Josephson array at offset charge 1/3 on the zigzag chain: moment bootstrap

On the infinite zigzag chain (short bonds join i to i + 1, and long bonds i to i + 2), each site has a phase θ and an integer charge n = −i∂/∂θ. A site has 2 short bonds and 2 long bonds. With ν = n − 1/3 and θ_ij = θ_i − θ_j,
H = ½ Σ ν_i² − ½ Σ_short cos θ_ij − 0.05 Σ_long cos θ_ij.
Bound the ground-state energy per site, e.

Bounds and proved ranges are rounded outwards (lower ends down, upper ends up). Gaps come from the rounded bounds.

A first lower bound is an uncertainty relation. Let C + iS = ½ Σ_short exp i(θ − θ_j) + 0.05 Σ_long exp i(θ − θ_j) around a site, so that C² + S² ≤ 1.21. For A = ν − i(1/2)S, A†A ≥ 0 reads ν² ≥ ½C − ¼S². A site's energy is at least ½ν² − ½C ≥ (1/8)C² − ¼C − 0.15125, so e ≥ −0.27625. Using instead ν² ≥ 1/9 and C ≤ 1.1 gives −89/180.

Trial states give the upper bounds −0.0911 from a mean-field product with ⟨n⟩ = 0.33 and |⟨exp iθ⟩| = 0.71; −0.1123 from a product of clusters of 4 sites; −0.1183, −0.1249, −0.1255 and −0.1255 from matrix-product states of bond dimension 2, 4, 8 and 12.

The bootstrap works with the moments of a large periodic lattice's ground state, which stays a ground state when averaged over the space group, complex conjugation and the global phase. Let 1 be a neighbour of site 0 across a short bond and 2 be a neighbour across a long bond, with a prime for another such neighbour, and average over the choices. Products are Weyl-ordered. Then
e = ½⟨ν²⟩ − ½⟨cos(θ₀ − θ₁)⟩ − 0.05⟨cos(θ₀ − θ₂)⟩.
Minimizing this under constraints that the ground state obeys gives a lower bound. For any operators O, the matrix ⟨O†O′⟩ is positive (positivity), and ⟨[H, O]⟩ = 0 (stationarity). As no O can lower the energy, the matrix G(O, O′) = ½⟨O†[H, O′] + O′†[H, O]⟩ is positive too (stability). For example,
⟨[H, ν₀ exp i(θ₀ − θ₁)]⟩ = −1/4 − ¼⟨cos(θ₁ − θ₁′)⟩ − 0.05⟨cos(θ₁ − θ₂)⟩ − ⟨ν₀ν₁ cos(θ₀ − θ₁)⟩ + ⟨ν₀² cos(θ₀ − θ₁)⟩ + ¼⟨cos(2θ₀ − 2θ₁)⟩ + ¼⟨cos(2θ₀ − θ₁ − θ₁′)⟩ + 0.05⟨cos(2θ₀ − θ₁ − θ₂)⟩ = 0
⟨[H, ν₀ exp i(θ₀ − θ₂)]⟩ = −0.025 − ½⟨cos(θ₁ − θ₂)⟩ − 0.025⟨cos(θ₂ − θ₂′)⟩ − ⟨ν₀ν₂ cos(θ₀ − θ₂)⟩ + ⟨ν₀² cos(θ₀ − θ₂)⟩ + 0.025⟨cos(2θ₀ − 2θ₂)⟩ + ½⟨cos(2θ₀ − θ₁ − θ₂)⟩ + 0.025⟨cos(2θ₀ − θ₂ − θ₂′)⟩ = 0
G(exp(iθ), exp(iθ)) = 1/2 + ⟨ν⟩
G(exp(−iθ), exp(−iθ)) = 1/2 − ⟨ν⟩
G(exp i(θ₀ − θ₁), exp i(θ₀ − θ₁)) = 1

The first rung is positivity for the operators 1, ν₀, and ν_j and exp ±iθ_0j for the 4 neighbours j of site 0. Later rungs add stationarity and stability, which grow with the moments in use, and these groups of operators (not counting any that the first rung has):
phases (29 operators): exp iθ within seven steps
far (42 operators): ν and exp iθ_ij on bonds with an end within two steps
two-step (20 operators): exp iθ_ik for two-step paths ijk that contain site 0
doubles (44 operators): exp 2iθ_ij on bonds at site 0, and exp ±i(θ_ji + θ_jk) for paths ijk that contain site 0
kicks (52 operators): exp iθ_i times 1, ν_i, ν_j or exp iθ_ij, and adjoints, on the same bonds
currents (16 operators): ν_i exp ±iθ_ij there
integers: ⟨O†N(N − 1)O′⟩ is positive for phase factors O, as N = n₀ or n₀ + n_j is a whole number
Each dual certificate is checked in interval arithmetic. Its residual is controlled by a priori bounds from ⟨ν²⟩ ≤ 1.3, which holds because e is at most the energy of n = 0.

Each row keeps the earlier constraints. Where there was a choice, the first column shows the gap that each candidate would leave, and the best was taken. Gaps to −0.1255 are relative to the best trial state's gain over the state n = 0, which is 1/18 + 0.1255 ≈ 0.1811.
gap if added | added | moments | largest matrix | e ≥ | gap | seconds (other candidates excluded)
– | first rung | 23 | 14 | −0.2132 | 48% | 0.02
phases 48%, far 44%, two-step 43%, doubles 27%, kicks 26%, currents 26%, integers 48%, stationarity 48%, stability 48% | kicks | 85 | 26 | −0.1717 | 26% | 0.04
phases 25%, far 23%, two-step 24%, doubles 25%, currents 26%, integers 22%, stationarity 25%, stability 26% | integers | 151 | 26 | −0.1661 | 22% | 0.07
phases 22%, far 20%, two-step 21%, doubles 22%, currents 19%, stationarity 21%, stability 22% | currents | 155 | 30 | −0.1598 | 19% | 0.08
phases 19%, far 14%, two-step 15%, doubles 15%, stationarity 18%, stability 19% | far | 387 | 72 | −0.1515 | 14% | 0.2
phases 14%, two-step 13%, doubles 11%, stationarity 13%, stability 14% | doubles | 742 | 116 | −0.1459 | 11% | 0.8
phases 11%, two-step 11%, stationarity 11%, stability 11% | stationarity | 742 | 116 | −0.1446 | 11% | 0.8
phases 11%, two-step 10%, stability 11% | two-step | 974 | 130 | −0.1440 | 10% | 1
phases 10%, stability 10% | phases | 1079 | 130 | −0.1440 | 10% | 1
– | stability | 1442 | 130 | −0.1440 | 10% | 3
The last rung has 98 stationarity equations. Its gap is 17% without currents, 15% without integers, 12% without doubles, 12% without far, 11% without stationarity, 11% without two-step and still 10% without any one of phases, stability or kicks.

Some optimal moments of the first and last rungs follow. They are uncertified, and quantities at an optimum use their unrounded values. Extremizing a moment on the last rung, with the energy held below the best trial state's, proves a range for it. A dash marks a first-rung moment that isn't in e.
moment | first rung | last rung | proved range
⟨ν⟩ | – | −0.03 | −0.19 to 0.17
⟨ν²⟩ | 0.22 | 0.34 | 0.28 to 0.42
⟨cos(θ₀ − θ₁)⟩ | 0.59 | 0.57 | 0.49 to 0.62
⟨cos(θ₀ − θ₂)⟩ | 0.54 | 0.49 | 0.33 to 0.57
⟨ν₀ν₁⟩ | – | −0.11 | −0.19 to −0.04
⟨cos(2θ₀ − 2θ₁)⟩ | – | 0.112 | 0.065 to 0.148
The mean charge ⟨n⟩ = ⟨ν⟩ + 1/3 is strictly between 0 and 1, which excludes a Mott insulator of integer filling. In all, −0.1440 ≤ e ≤ −0.1255. Fitted to the last rung's moments, the operator A ≈ ν₀ + 0.033 − 0.42i Σ_short sin θ_0j − 0.18i Σ_long sin θ_0j + 0.063i Σ_short sin 2θ_0j + 0.042i Σ_long sin 2θ_0j has ⟨A†A⟩ = 0.020 before rounding, against 0.34 for its first term alone, so its square is a nearly tight constraint.

With kicks, integers, currents, far and doubles added, at other Josephson couplings:
factor | e ≥ | trial state's e | ⟨ν⟩
1/4 | 0.0461 | 0.0475 | −0.34 to −0.22
1/2 | −0.005 | 0.009 | −0.30 to 0.10
2 | −0.494 | −0.479 | −0.18 to 0.18
4 | −1.309 | −1.288 | −0.20 to 0.20